Envelope bounds from Coulomb and oscillator tangents

(a) A particle in three dimensions has H = −∇² + V with V = (1/2) ln r − 2/√r (ħ²/2m = 1). E(n, ℓ) is the level with n radial nodes and angular momentum ℓ. Enclose E(0, 4), E(0, 8) and E(1, 2).
(b) As in (a), with V = ln r − 2/√r.
(c) As in (a), with V = 8 ln r − 2/√r.

Bounds are rounded outwards (lower ones down, upper ones up). Percentage gaps come from the rounded numbers as printed.

(a) Here V′ = 1/(2r) + 1/r^(3/2), and
  (r²V′)′ = 1/(2√r) + 1/2 ≥ 0
  (V′/r)′ = −5/(2r^(7/2)) − 1/r³ ≤ 0
So V is convex in −1/r and concave in r². It lies above each tangent A − Z/r, with levels A − Z²/(2n + 2ℓ + 2)², and below each tangent B + ω²r², with levels B + ω(4n + 2ℓ + 3).

E(0, 4). The best Coulomb contact solves r³V′ = 50, near r = 7.61. At r = 121/16, Z = r²V′ = 209/32 and A = V + rV′ = 3/22 + ln(121/16)/2, so E ≥ 3/22 + ln(121/16)/2 − (209/320)² > 0.721. For the oscillator r³V′ = 121/2 near 8.47. At r = 9, ω² = V′/(2r) = 5/972 and B = V − rV′/2 = (1/2) ln 9 − 13/12, so E ≤ (1/2) ln 9 − 13/12 + 11√(5/972) < 0.805.

E(0, 8). The best Coulomb contact solves r³V′ = 162, near r = 14.6. At r = 225/16, Z = r²V′ = 345/32 and A = V + rV′ = 7/30 + ln(225/16)/2, so E ≥ 7/30 + ln(225/16)/2 − (115/192)² > 1.196. For the oscillator r³V′ = 361/2 near 15.5. At r = 16, ω² = V′/(2r) = 3/2048 and B = V − rV′/2 = (1/2) ln 16 − 7/8, so E ≤ (1/2) ln 16 − 7/8 + 19√(3/2048) < 1.239.

E(1, 2). The best Coulomb contact solves r³V′ = 32, near r = 5.93. At r = 25/4, Z = r²V′ = 45/8 and A = V + rV′ = 1/10 + ln(25/4)/2, so E ≥ 1/10 + ln(25/4)/2 − (45/64)² > 0.521. For the oscillator r³V′ = 121/2 near 8.47. At r = 9, ω² = V′/(2r) = 5/972 and B = V − rV′/2 = (1/2) ln 9 − 13/12, so E ≤ (1/2) ln 9 − 13/12 + 11√(5/972) < 0.805.

The bounds, and their gap as a share of the state's kinetic energy, are
level | lower | upper | numerical (uncertified) | kinetic energy (uncertified) | gap
E(0, 4) | 0.721 | 0.805 | 0.7504 | 0.429 | 20%
E(0, 8) | 1.196 | 1.239 | 1.2119 | 0.380 | 11%
E(1, 2) | 0.521 | 0.805 | 0.6368 | 0.445 | 64%

(b) Here V′ = 1/r + 1/r^(3/2), and
  (r²V′)′ = 1/(2√r) + 1 ≥ 0
  (V′/r)′ = −5/(2r^(7/2)) − 2/r³ ≤ 0
So V is convex in −1/r and concave in r².

E(0, 4). The best Coulomb contact solves r³V′ = 50, near r = 5.96. At r = 25/4, Z = r²V′ = 35/4 and A = V + rV′ = 3/5 + ln(25/4), so E ≥ 3/5 + ln(25/4) − (7/8)² > 1.666. For the oscillator r³V′ = 121/2 near 6.60. At r = 25/4, ω² = V′/(2r) = 56/3125 and B = V − rV′/2 = ln(25/4) − 3/2, so E ≤ ln(25/4) − 3/2 + 11√(56/3125) < 1.806.

E(0, 8). The best Coulomb contact solves r³V′ = 162, near r = 11.2. At r = 100/9, Z = r²V′ = 130/9 and A = V + rV′ = 7/10 + ln(100/9), so E ≥ 7/10 + ln(100/9) − (65/81)² > 2.463. For the oscillator r³V′ = 361/2 near 11.8. At r = 49/4, ω² = V′/(2r) = 72/16807 and B = V − rV′/2 = ln(49/4) − 17/14, so E ≤ ln(49/4) − 17/14 + 19√(72/16807) < 2.535.

E(1, 2). The best Coulomb contact solves r³V′ = 32, near r = 4.68. At r = 81/16, Z = r²V′ = 117/16 and A = V + rV′ = 5/9 + ln(81/16), so E ≥ 5/9 + ln(81/16) − (117/128)² > 1.341. For the oscillator r³V′ = 121/2 near 6.60. At r = 25/4, ω² = V′/(2r) = 56/3125 and B = V − rV′/2 = ln(25/4) − 3/2, so E ≤ ln(25/4) − 3/2 + 11√(56/3125) < 1.806.

The bounds, and their gap as a share of the state's kinetic energy, are
level | lower | upper | numerical (uncertified) | kinetic energy (uncertified) | gap
E(0, 4) | 1.666 | 1.806 | 1.7203 | 0.702 | 20%
E(0, 8) | 2.463 | 2.535 | 2.4908 | 0.649 | 11%
E(1, 2) | 1.341 | 1.806 | 1.5443 | 0.720 | 65%

(c) Here V′ = 8/r + 1/r^(3/2), and
  (r²V′)′ = 1/(2√r) + 8 ≥ 0
  (V′/r)′ = −5/(2r^(7/2)) − 16/r³ ≤ 0
So V is convex in −1/r and concave in r².

E(0, 4). The best Coulomb contact solves r³V′ = 50, near r = 2.40. At r = 361/144, Z = r²V′ = 779/36 and A = V + rV′ = 140/19 + 8 ln(361/144), so E ≥ 140/19 + 8 ln(361/144) − (779/360)² > 10.03. For the oscillator r³V′ = 121/2 near 2.65. At r = 25/9, ω² = V′/(2r) = 3483/6250 and B = V − rV′/2 = 8 ln(25/9) − 11/2, so E ≤ 8 ln(25/9) − 11/2 + 11√(3483/6250) < 10.89.

E(0, 8). The best Coulomb contact solves r³V′ = 162, near r = 4.37. At r = 289/64, Z = r²V′ = 153/4 and A = V + rV′ = 128/17 + 8 ln(289/64), so E ≥ 128/17 + 8 ln(289/64) − (17/8)² > 15.07. For the oscillator r³V′ = 361/2 near 4.62. At r = 121/25, ω² = V′/(2r) = 58125/322102 and B = V − rV′/2 = 8 ln(121/25) − 113/22, so E ≤ 8 ln(121/25) − 113/22 + 19√(58125/322102) < 15.56.

E(1, 2). The best Coulomb contact solves r³V′ = 32, near r = 1.92. At r = 16/9, Z = r²V′ = 140/9 and A = V + rV′ = 29/4 + 8 ln(16/9), so E ≥ 29/4 + 8 ln(16/9) − (35/18)² > 8.07. For the oscillator r³V′ = 121/2 near 2.65. At r = 25/9, ω² = V′/(2r) = 3483/6250 and B = V − rV′/2 = 8 ln(25/9) − 11/2, so E ≤ 8 ln(25/9) − 11/2 + 11√(3483/6250) < 10.89.

The bounds, and their gap as a share of the state's kinetic energy, are
level | lower | upper | numerical (uncertified) | kinetic energy (uncertified) | gap
E(0, 4) | 10.03 | 10.89 | 10.397 | 4.32 | 20%
E(0, 8) | 15.07 | 15.56 | 15.272 | 4.24 | 12%
E(1, 2) | 8.07 | 10.89 | 9.416 | 4.35 | 65%